The order of 2 forms of HOS⁻, by two-sided energy bounds

A. HOS⁻ lies in the yz plane, with z pointing from O to S and H on the +y side. It has O–H = 0.96 Å, O–S = 1.82 Å and ∠HOS = 100°. Its state is the lowest ¹A′ in Cs, from 6a′² 7a′² 8a′² 2a″² 9a′² 10a′² 3a″².
B. HSO⁻ lies in the yz plane, with z pointing from S to O and H on the +y side. It has S–H = 1.44 Å, S–O = 1.61 Å and ∠HSO = 109°. Its state is the lowest ¹A′ in Cs, from 6a′² 7a′² 8a′² 2a″² 9a′² 10a′² 3a″².

At each geometry Ĥ is the Coulomb Hamiltonian of 14 electrons (12 more are frozen) in 9 orbitals: the highest occupied orbitals of restricted Hartree–Fock in aug-cc-pVDZ, and the virtual combinations that complete the STO-3G space by largest overlap. Its rounded integrals define a finite-basis problem, not the continuum one. Bound the energy differences, in mEh, from k Lanczos steps on each Hartree–Fock (HF) determinant. Bounds are rounded outwards. Widths are taken from the printed bounds; other table entries, intermediate steps and diagnostics use unrounded values.

As exceptions, Ritz differences, bounds on differences and percentages based on them come from bounds that are already rounded. The percentage after “at least” is rounded down.

Count each spectrum from its own HF energy (−472.968 Eh for A), so that the first Lanczos element is a₁ = 0. Later diagonal elements are a_k, and off-diagonal ones b_k. β is the second level rounded down, proved by an untimed Cholesky factorization of the whole matrix with its lowest state lifted. Percentages are the largest uncertified weights of excitations.
form | HF energy | states | second level | β | largest part of b₁² | b₁ | a₂ | b₂
A | 0 | 302 | 95% 10a′ → 11a′ | 194 | 18% 8a′² → 12a′² | 296.95 | 1867.83 | 669.82
B | 29.43789 | 302 | 67% 10a′ → 12a′ | 317 | 12% 9a′² → 12a′² | 263.52 | 1582.95 | 620.29

The lowest Ritz value U is an upper bound, and Temple's U − σ²/(β − U) a lower one. Lehmann's, the best from the same moments, is the lowest level after adding the diagonal element that makes β an eigenvalue. Take k = 2. For A, U = 1867.83/2 − √(1867.83²/4 + 296.95²) ≈ −46.07, with the residual σ = 669.82×46.07/√(296.95² + 46.07²) = 102.69, so Temple gives −46.07 − 102.69²/240.07 > −90.1. Lehmann's extra element is 194 + 669.82²/(1867.83 − 194 + 296.95²/194) = 404.8, which gives −85.1. For B, U = 1582.95/2 − √(1582.95²/4 + 263.52²) ≈ −42.72, with the residual σ = 620.29×42.72/√(263.52² + 42.72²) = 99.26, so Temple gives −42.72 − 99.26²/359.72 ≈ −70.2. Lehmann's extra element is 317 + 620.29²/(1582.95 − 317 + 263.52²/317) = 576.1, which gives −66.2.

To enclose the difference between B and A (uncertified, 32.88), start from that of the HF energies, add a bound on the first one's correlation energy, and subtract the opposite bound on the second's. The correlation energies shown use Lehmann's bound:
k | ms | correlation, A | correlation, B | Ritz difference (no bound) | Temple | Lehmann | width/difference
1 | 0.3 | [−454.6, 0] | [−219.1, 0] | 29.4 | [−189.7, 484.1] | [−189.7, 484.1] | 20
2 | 0.4 | [−85.1, −46.0] | [−66.2, −42.7] | 32.7 | [5.2, 76.9] | [9.2, 71.9] | 1.9
3 | 0.5 | [−58.4, −50.8] | [−51.9, −47.6] | 32.64 | [27.0, 42.4] | [28.3, 40.3] | 0.36
4 | 0.6 | [−53.9, −51.8] | [−49.6, −48.4] | 32.84 | [31.1, 35.9] | [31.6, 35.0] | 0.10
6 | 0.8 | [−52.46, −52.33] | [−48.97, −48.83] | 32.94 | [32.65, 33.13] | [32.79, 33.07] | 0.0085
8 | 1 | [−52.375, −52.364] | [−48.928, −48.912] | 32.89 | [32.852, 32.906] | [32.873, 32.901] | 0.00085

Against the uncertified −52.37 and −48.92, the printed upper bounds at k = 4 are off by 0.57 and 0.52, which cancel to 0.05 in their difference. In the enclosure they add, along with Lehmann's 1.53 and 0.68, to 3.3 before its own rounding. The first row to prove that B lies above A is k = 2. Correlation within this space raises the difference by at least 11%.

form | largest weights (uncertified) | correlation, k = 8 | above A | kJ/mol | CCSD(T), kJ/mol
A | 96% RHF and 1.3% 9a′² → 11a′² | [−52.375, −52.364] | 0 | 0 | 0
B | 96% RHF | [−48.928, −48.912] | [32.873, 32.901] | [86.30, 86.39] | 59.9

No other symmetry of the same spin in this space falls below these bounds. The last column, uncertified, correlates the valence electrons in all of aug-cc-pVDZ. It puts B 31% below the middle of its interval, an effect of the small space that the bounds do not cover.